LiH³⁺ at a bond length of 0.8 in a magnetic field of 20, m = −1: from a local energy fitted at a few configurations to a proof

An electron moves around two fixed nuclei on the z axis: A, of charge 3, at z = −0.4, and B, of charge 1, at z = 0.4. Its distances are a from A, b from B and ρ from the axis. A magnetic field of strength 20 is parallel to z. In the symmetric gauge, and with spin left out, it adds 20²/8 times the squared distance from the axis, and 20/2 times the angular momentum about it. E is the lowest level with angular momentum −1 about the z axis. In atomic units, without the constant Coulomb energy between A and B,
  H = −∇²/2 + V, with V = −3/a − 1/b − 10 + 50ρ².
A large variational calculation gives E ≈ 3.0693 (computed), and the continuum for this symmetry starts at 10. The task is to prove a lower bound without a basis set.

Use the prolate spheroidal coordinates λ = 5(a + b)/4 and μ = 5(a − b)/4, and let p = λ² − μ², so that λ ≥ 1, −1 ≤ μ ≤ 1 and V = 8(1 − μ²)(λ² − 1) − 10 − 10λ/p + 5μ/p. The lowest state is unique and has no nodes beyond those that its symmetry forces, so it is χ times a function of λ and μ, where χ = x − iy. As ∇²χ = 0, ∇²(χf) = χΔf, where Δf = ∇²f + 2∇χ·∇f/χ. Then
  |∇λ|² = 25(λ² − 1)/(4p), |∇μ|² = 25(1 − μ²)/(4p), ∇λ·∇μ = 0, Δλ = 25λ/p, Δμ = −25μ/p.

The local energy of φ = χ exp(−S) is
  W = Hφ/φ = V + ΔS/2 − |∇S|²/2.
For any state ψ of this form, integration by parts gives ⟨ψ|H − W|ψ⟩ = ∫|∇ψ − ψ∇φ/φ|²/2 ≥ 0, so E ≥ inf W (Barta's inequality). Here S must be finite inside the region. It may have cusps, but no kink across a surface, which would add a delta function to W. It is easy to choose the coefficients that maximize the lowest W on a sample of configurations, but that proves nothing, since the optimum tends to push W down wherever it is not sampled. So minimize W numerically to find a counterexample, a simple configuration where W is lower, add it to the sample, and optimize again. The coefficients are rounded one at a time, optimizing the rest again. Rounding can lower W a little. The final bound is a round number just below inf W, and its gap to E comes from the printed numbers. Where W can diverge, the constraint is that its leading coefficient is not negative. Limits are for ε → 0⁺.

Take S = αλ + βμ + γλ²(1 − μ²) + δμ² + ηλμ³, for which
  W = 25γ(1 − μ²)(λ² − 1)/(4p) + 25δ(1 − μ²)/(4p) + 8(1 − μ²)(λ² − 1) − 10 + 5(5α − 4)λ/(2p) + 5(2 − 5β)μ/(2p) + 75γλ²(1 − μ²)/(4p) + 75ηλμ(1 − μ²)/(4p) − 25δμ²/p + 25γλ²μ²/p − 25ηλμ³/p − 25(α + 2γλ(1 − μ²) + ημ³)²(λ² − 1)/(8p) − 25(1 − μ²)(β + 2δμ − 2γλ²μ + 3ηλμ²)²/(8p).
The last three terms of S were picked by scanning about 35 simple ones, with constants sized from the variational wave function. That scan already optimized S over all configurations, and proved E ≥ 2.28 with
  S = 0.75λ + 0.6μ + 0.64λ²(1 − μ²) + 0.54μ² − 0.14λμ³.
Here the coefficients are found again from a sample, and the known optimum's gap to E sets how finely to round, and when to stop.

Begin with a sample of typical configurations, drawn at random from the variational wave function and moved to the nearest points of a coarse grid:
  λ = 1.2, μ = −0.5 (0.28 from A): W ≈ −19.54 + 12.61α + 5.252β + 26.31γ − 1.313δ − 3.939η − (1.075α + 1.935γ − 0.1344η)² − (1.403β + 2.021γ − 1.403δ + 1.263η)²
  λ = 1.5, μ = 0 (in the midplane): W = −125α²/72 − 125αγ/12 − 25β²/18 − 125γ²/8 + 25α/3 + 200γ/9 + 25δ/9 − 20/3
  λ = 3, μ = −1 (on the axis, 0.80 from A): W ≈ −14.38 + 4.688α + 1.563β + 28.13γ − 3.125δ + 9.375η − (1.768α − 1.768η)²
  λ = 1.5, μ = −0.5 (0.40 from A): W ≈ −11.25 + 9.375α + 3.125β + 25.78γ − 0.7813δ − 2.93η − (1.398α + 3.144γ − 0.1747η)² − (1.083β + 2.436γ − 1.083δ + 1.218η)²
  λ = 1.5, μ = −1 (on the axis, 0.20 from A): W ≈ −26 + 15α + 10β + 45γ − 20δ + 30η − (1.77α − 1.77η)²
  λ = 1.2, μ = 0 (in the midplane): W ≈ −14.81 + 10.42α + 20.66γ + 4.34δ − (0.9772α + 2.345γ)² − (1.473β)²

Round 1. The best coefficients for the sample are about η = 0.88, δ = 3.2, γ = 0.55, β = 2.12 and α = 1.49, and the lowest W in it is then 3.50. That is above the computed E, so W must be lower somewhere else.
A counterexample is λ = 1, μ = 1 − ε (at B), where
  εW → 25α/4 − 25β/4 + 25γ/2 − 25δ/2 − 25η/2 − 5/2.
With these coefficients that is −51, so W → −∞. Add it to the sample.

Round 2. The best coefficients for the sample are about η = −0.078, δ = 0.75, γ = 0.65, β = 0.55 and α = 0.994, and the lowest W in it is then 2.68.
A counterexample is λ = 1, μ = ε − 1 (at A), where
  εW → 6.25α + 6.25β + 12.5γ − 12.5δ + 12.5η − 7.5.
With these coefficients that is −0.075, so W → −∞. Add it to the sample.

Round 3. The best coefficients for the sample are about η = −0.082, δ = 0.73, γ = 0.645, β = 0.56 and α = 0.974, and the lowest W in it is then 2.67.
A counterexample is λ = 2, μ = −0.4 (0.64 from A), where
  W ≈ 4.4308 + 6.5104α + 1.3021β + 24.674γ + 0.32552δ − 2.4479η − (1.5625α + 5.25γ − 0.1η)² − (0.8268β + 2.6458γ − 0.66144δ + 0.79373η)².
With these coefficients that is 1.05. Add it to the sample.

Round 4. The best coefficients for the sample are about η = −0.107, δ = 0.627, γ = 0.632, β = 0.636 and α = 0.812, and the lowest W in it is then 2.58.
A counterexample is λ = 1, μ = 0.999 (between A and B, 0.00040 from B), where
  W ≈ −2513.75 + 6253.13α − 6246.87β + 12500γ − 12475δ − 12450η − (1.76777β − 3.532γ + 3.532δ + 5.2927η)².
With these coefficients that is 0.81. Add it to the sample.

Round 5. The best coefficients for the sample are about η = −0.107, δ = 0.627, γ = 0.632, β = 0.636 and α = 0.813, and the lowest W in it is then 2.58.
A counterexample is λ = 1, μ = 0.96 (between A and B, 0.016 from B), where
  W ≈ −76.327 + 159.44α − 153.06β + 312.63γ − 287.63δ − 264.12η − (1.7678β − 3.3941γ + 3.3941δ + 4.8875η)².
With these coefficients that is 1.11. Add it to the sample.

Round 6. The best coefficients for the sample are about η = −0.108, δ = 0.62, γ = 0.631, β = 0.64 and α = 0.814, and the lowest W in it is then 2.57.
A counterexample is λ = 1, μ = 0.9 (between A and B, 0.040 from B), where
  W ≈ −38.95 + 65.79α − 59.21β + 125.3γ − 100.3δ − 79.05η − (1.768β − 3.182γ + 3.182δ + 4.296η)².
With these coefficients that is 1.73. Add it to the sample.

Round 7. The best coefficients for the sample are about η = −0.11, δ = 0.62, γ = 0.633, β = 0.629 and α = 0.81, and the lowest W in it is then 2.57.
A counterexample is λ = 1, μ = 0.8 (between A and B, 0.080 from B), where
  W ≈ −26.667 + 34.722α − 27.778β + 63.194γ − 38.194δ − 20.556η − (1.7678β − 2.8284γ + 2.8284δ + 3.3941η)².
With these coefficients that is 2.08. Add it to the sample.

Round 8. The best coefficients for the sample are about η = −0.11, δ = 0.615, γ = 0.632, β = 0.62 and α = 0.812, and the lowest W in it is then 2.56.
A counterexample is λ = 1.8, μ = −0.6 (0.48 from A), where
  W ≈ −5.823 + 7.813α + 2.604β + 26.74γ − 1.736δ − 1.125η − (1.559α + 3.592γ − 0.3367η)² − (0.8333β + 3.24γ − δ + 1.62η)².
With these coefficients that is 2.18. Add it to the sample.

Round 9. The best coefficients for the sample are about η = −0.13, δ = 0.54, γ = 0.63, β = 0.62 and α = 0.724, and the lowest W in it is then 2.43.
A counterexample is λ = 1, μ = 0.5 (between A and B, 0.20 from B), where
  W ≈ −20 + 16.67α − 8.333β + 27.08γ − 2.083δ + 5.208η − (1.768β − 1.768γ + 1.768δ + 1.326η)².
With these coefficients that is 1.58. Add it to the sample.

Round 10. The best coefficients for the sample are about η = −0.146, δ = 0.49, γ = 0.632, β = 0.57 and α = 0.73, and the lowest W in it is then 2.40.
A counterexample is λ = 1.2, μ = 0.3 (0.36 from B), where
  W ≈ −14.57 + 11.11α − 2.778β + 22.45γ + 2.546δ + 3.95η − (1.009α + 2.204γ + 0.02725η)² − (1.451β − 1.254γ + 0.8708δ + 0.4702η)².
With these coefficients that is 2.14. Add it to the sample.

Round 11. The best coefficients for the sample are about η = −0.11, δ = 0.54, γ = 0.62, β = 0.56 and α = 0.76, and the lowest W in it is then 2.35.
A counterexample is λ = 1.7, μ = −0.7 (0.40 from A), where
  W ≈ −10.83 + 8.854α + 3.646β + 28.78γ − 3.776δ + 1.333η − (1.569α + 2.72γ − 0.5381η)² − (0.8149β + 3.297γ − 1.141δ + 2.036η)².
With these coefficients that is 2.21. Add it to the sample.

Round 12. The best coefficients for the sample are about η = −0.15, δ = 0.5, γ = 0.65, β = 0.54 and α = 0.705, and the lowest W in it is then 2.34.
No configuration is much lower now. With S = 0.705λ + 0.54μ + 0.65λ²(1 − μ²) + 0.5μ² − 0.15λμ³, the inequality W ≥ 2.27, with its denominators cleared, was verified rigorously for all configurations by Bernstein subdivision. That proves E ≥ 2.27, which leaves a gap of 0.80 to the computed E. This bound is worse than the 2.28 that the scan had already proved. Without rounding, the lowest W in the sample could reach 2.35 (computed). So no coefficients can give more than about that, and the rest of the gap needs more terms.